Electron capture from hydrogen (n = 3) into C⁵⁺ (n = 13)

An electron in ℝ³ has H = −½Δ − 6/r_A − 1/r_B in atomic units, with A and B fixed R apart. In ξ = (r_A+r_B)/R and η = (r_B−r_A)/R, the level 15tσ of CH⁶⁺ has axial angular momentum m = 0, no node in ξ and 14 nodes in η, and 16uσ has one more in η (the names are those of the united atom). How close do their energies E come for 85 ≤ R ≤ 120?

Bounds are rounded outwards (lower ones down, upper ones up). Percentages and the tables' bounds on the gap come from the printed numbers.

A's n = 13 parabolic state with n₁ = 0, n₂ = 12 has E ≈ −18/169 − 1/R − 39/R² − 4901/(3R³), and B's n = 3 state with n₂ = 2 has E ≈ −1/18 − 6/R − 54/R² − 432/R³. To order 1/R these uncertified curves meet at 5/(155/3042) = 98.1, and with all their terms at 98.7. Their combinations have 12 + 2 = 14 or 15 nodes in η.

With E = −2p²/R², 2r_Ar_B(H−E) is the sum of X = −∂(ξ²−1)∂ + p²(ξ²−1) − 7Rξ on ξ > 1 and Y = −∂(1−η²)∂ + p²(1−η²) − 5Rη on |η| < 1. Both levels use X's lowest eigenvalue α, with Y's 15th or 16th β. Those never coincide, so 15tσ and 16uσ can't cross. As α + β grows with p and vanishes at a level, the level is above a trial energy exactly when α + β > 0 there. On Laguerre and Legendre series, X and Y are diagonal plus a sum of squares. Dropping the squares beyond a cut gives exact floors under α and β, and zeroing the coefficients beyond it gives ceilings.
At R = 96.3 and p = 24.06, 15tσ has α ≤ −641.3 and β ≤ 640.7, so α + β ≤ −0.6, and 16uσ has α ≥ −641.4 and β ≥ 641.7, so α + β ≥ 0.3. In Y, 578.9(1−η²) − 481.5η crests at η = −0.42 with the value 679.0, 38.4 above 15tσ's β ≈ 640.6, so the electron has to tunnel from B to A.

At 96.3, cuts at N Laguerre and L Legendre terms give:
N | L | 15tσ | 16uσ | apart by at least | time
3 | 27 | [−0.268, −0.123] | [−0.214, −0.113] | overlap | 30 ms
3 | 30 | [−0.190, −0.124] | [−0.162, −0.118] | overlap | 30 ms
3 | 33 | [−0.1293, −0.1248] | [−0.1275, −0.1229] | overlap | 30 ms
3 | 36 | [−0.12584, −0.12501] | [−0.12515, −0.12455] | overlap | 40 ms
4 | 39 | [−0.125123, −0.125105] | [−0.124692, −0.124678] | 0.000413 | 40 ms
4 | 42 | [−0.125111, −0.125108] | [−0.124683, −0.124680] | 0.000425 | 40 ms

From 85 to 120 the two trade places. The last column has each one's probability (uncertified) of being on B's side of the crest in Y's potential.
R | 15tσ | 16uσ | gap ≤ | on B
85 | [−0.1358, −0.1357] | [−0.1302, −0.1301] | 0.0057 | 0.92, 0.11
94 | [−0.1269, −0.1268] | [−0.1258, −0.1257] | 0.0012 | 0.90, 0.09
95.5 | [−0.12567, −0.12566] | [−0.12510, −0.12509] | 0.00058 | 0.74, 0.25
96.3 | [−0.1251089, −0.1251088] | [−0.1246809, −0.1246808] | 0.000429 | 0.42, 0.58
97 | [−0.12475, −0.12474] | [−0.12422, −0.12421] | 0.00054 | 0.14, 0.85
99 | [−0.1240, −0.1239] | [−0.1228, −0.1227] | 0.0013 | 0.01, 0.99
120 | [−0.1192, −0.1191] | [−0.1098, −0.1097] | 0.0095 | <0.01, >0.99

A table says nothing between its rows, but the product RE falls as R grows, by the virial theorem. So on a stretch [x, y] the gap is at least (y × 16uσ's floor at y − x × 15tσ's ceiling at x)/y. For instance,
on [111.3, 120], (111.3×0.1207 − 120×0.1098)/120 ≥ 0.00214;
on [105.8, 111.3], (105.8×0.122 − 111.3×0.1145)/111.3 ≥ 0.00147;
on [102.4, 105.8], (102.4×0.1229 − 105.8×0.1179)/105.8 ≥ 0.00105;
on [96.39, 96.59], (96.39×0.12505 − 96.59×0.12451)/96.59 ≥ 0.000281;
on [96.2, 96.39], (96.2×0.12517 − 96.39×0.12463)/96.39 ≥ 0.000293;
on [95.99, 96.2], (95.99×0.1253 − 96.2×0.12474)/96.2 ≥ 0.000286;
on [85.9, 90.3], (85.9×0.1347 − 90.3×0.1274)/90.3 ≥ 0.000736;
on [85, 85.9], (85×0.1357 − 85.9×0.1297)/85.9 ≥ 0.00457.
21 stretches prove a gap of at least 0.000250, 43 stretches (2.0 s) prove 0.000400, and 74 stretches (3.3 s) prove 0.000420. So the least gap is in [0.000420, 0.000429], which fixes it to 2.1%; its top end is 0.77% of hydrogen's n = 3 binding energy.

The slopes of the two series differ by 5/R² + 30/R³ − 3605/R⁴ = 0.000531 at R = 96.3. With that, Landau–Zener theory (no bound) gives even odds of capture in one passage at the radial speed π(0.000429)²/(2 ln 2 × 0.000531) = 0.00079.